Three to six bosons with an exponential well in one dimension: energy bounds

N bosons move in the one-dimensional continuum at zero total momentum, with H = Σpᵢ²/2m + Σv(rᵢⱼ) and
v(r) = −1.3 exp(−r).
Units are ħ = m = 1. Bound the ground-state energy E for N = 3 to 6, and decide which clusters are stable.

Bounds and ranges are rounded outwards (lower ends down, upper ends up), with pair levels and h's gap to the continuum rounded down, and ⟨h⟩ and its terms up. Percentages come from the printed numbers, and those after ≤ are rounded up.

Pair bounds. E is at least the number of pairs times the lowest level of h = −a∇² + v. Dropping each pair's overall motion gives a = 1/(N − 1); the Hall–Post identity Σ(pᵢ − pⱼ)² = NΣpᵢ² − (Σpᵢ)² drops nothing and gives a = 2/N. From above, exp(−Σrᵢⱼ²/2Ns) gives each pair ⟨h⟩ = a/4s + ⟨v⟩. Percentages are gaps to the best upper bound, relative to its size.

N = 3. With a = 0.5, E ≥ 3 × (−0.5759) = −1.7277 (10%); with a ≈ 0.6667, E ≥ 3 × (−0.5269) = −1.5807 (0.75%, 0.02 s). At s = 0.937, E ≤ 3 × (0.1779 − 0.6917) = −1.5414; a function of Σrᵢⱼ² reaches −1.5680.

N = 4. With a ≈ 0.3333, E ≥ 6 × (−0.6431) = −3.8586 (13%); with a = 0.5, E ≥ 6 × (−0.5759) = −3.4554 (0.83%, 0.01 s). At s = 0.717, E ≤ 6 × (0.1744 − 0.7388) = −3.3864; a function of Σrᵢⱼ² reaches −3.4223.

N = 5. With a = 0.25, E ≥ 10 × (−0.6889) = −6.8890 (13%); with a = 0.4, E ≥ 10 × (−0.6132) = −6.1320 (0.84%, 0.01 s). At s = 0.587, E ≤ 10 × (0.1704 − 0.7733) = −6.0290; a function of Σrᵢⱼ² reaches −6.0723.

N = 6. With a = 0.2, E ≥ 15 × (−0.7231) = −10.8465 (13%); with a ≈ 0.3333, E ≥ 15 × (−0.6431) = −9.6465 (0.81%, 0.01 s). At s = 0.5, E ≤ 15 × (0.1667 − 0.8003) = −9.5040; a function of Σrᵢⱼ² reaches −9.5547.

Upper bounds from sums of K Gaussians exp(−Σcᵢⱼrᵢⱼ²), symmetrized as needed:
system | K | E ≤ | gap to the best lower bound | time
N = 3 | 1 | −1.541 | 2.5% | 0.01 s
N = 3 | 4 | −1.569 | 0.75% | 0.1 s
N = 3 | 12 | −1.569 | 0.75% | 0.5 s
N = 3 | 32 | −1.569 | 0.75% | 2.2 s
N = 4 | 1 | −3.387 | 2.0% | 0.01 s
N = 4 | 4 | −3.427 | 0.83% | 0.3 s
N = 4 | 10 | −3.427 | 0.83% | 1.9 s
N = 4 | 24 | −3.427 | 0.83% | 6.9 s
N = 5 | 1 | −6.030 | 1.7% | 0.02 s
N = 5 | 2 | −6.081 | 0.84% | 0.4 s
N = 5 | 6 | −6.081 | 0.84% | 4.3 s
N = 5 | 14 | −6.081 | 0.84% | 31 s
N = 6 | 1 | −9.505 | 1.5% | 0.2 s
N = 6 | 2 | −9.569 | 0.81% | 7.2 s
N = 6 | 4 | −9.569 | 0.81% | 28 s
N = 6 | 7 | −9.569 | 0.81% | 83 s
Temple's inequality is not used, as it needs ⟨H²⟩, which for this potential and these states was not available in closed form.

Uncertified moments, in h's lowest level / in the last trial state:
N | ⟨T⟩ | rms r | R: probability of r < R
3 | 0.5154 / 0.5205 | 1.045 / 1.020 | 0.11: 0.099 / 0.097; 0.62: 0.500 / 0.494; 2.1: 0.948 / 0.954
4 | 1.013 / 1.026 | 0.9055 / 0.8787 | 0.097: 0.099 / 0.096; 0.54: 0.498 / 0.489; 1.8: 0.946 / 0.954
5 | 1.654 / 1.679 | 0.8139 / 0.7883 | 0.088: 0.099 / 0.095; 0.49: 0.499 / 0.488; 1.6: 0.944 / 0.953
6 | 2.431 / 2.469 | 0.7479 / 0.7240 | 0.082: 0.100 / 0.096; 0.45: 0.496 / 0.485; 1.5: 0.948 / 0.958
Dividing ⟨h⟩'s excess by h's even-parity gap bounds the chance that a pair is outside that level: (−0.52300 + 0.5269)/0.5268 ≤ 0.75% for N = 3, (−0.57116 + 0.5759)/0.5758 ≤ 0.83% for N = 4, (−0.60810 + 0.6132)/0.6131 ≤ 0.84% for N = 5 and (−0.63793 + 0.6431)/0.6426 ≤ 0.81% for N = 6.

Results. Two particles have energy in [−0.45683, −0.45682]. For N = 3, −1.5807 ≤ E ≤ −1.569: it is 1.112 to 1.124 below its lowest break-up threshold. For N = 4, −3.4554 ≤ E ≤ −3.427: it is 1.846 to 1.887 below its lowest break-up threshold. For N = 5, −6.1320 ≤ E ≤ −6.081: it is 2.625 to 2.705 below its lowest break-up threshold. For N = 6, −9.6465 ≤ E ≤ −9.569: it is 3.43 to 3.57 below its lowest break-up threshold.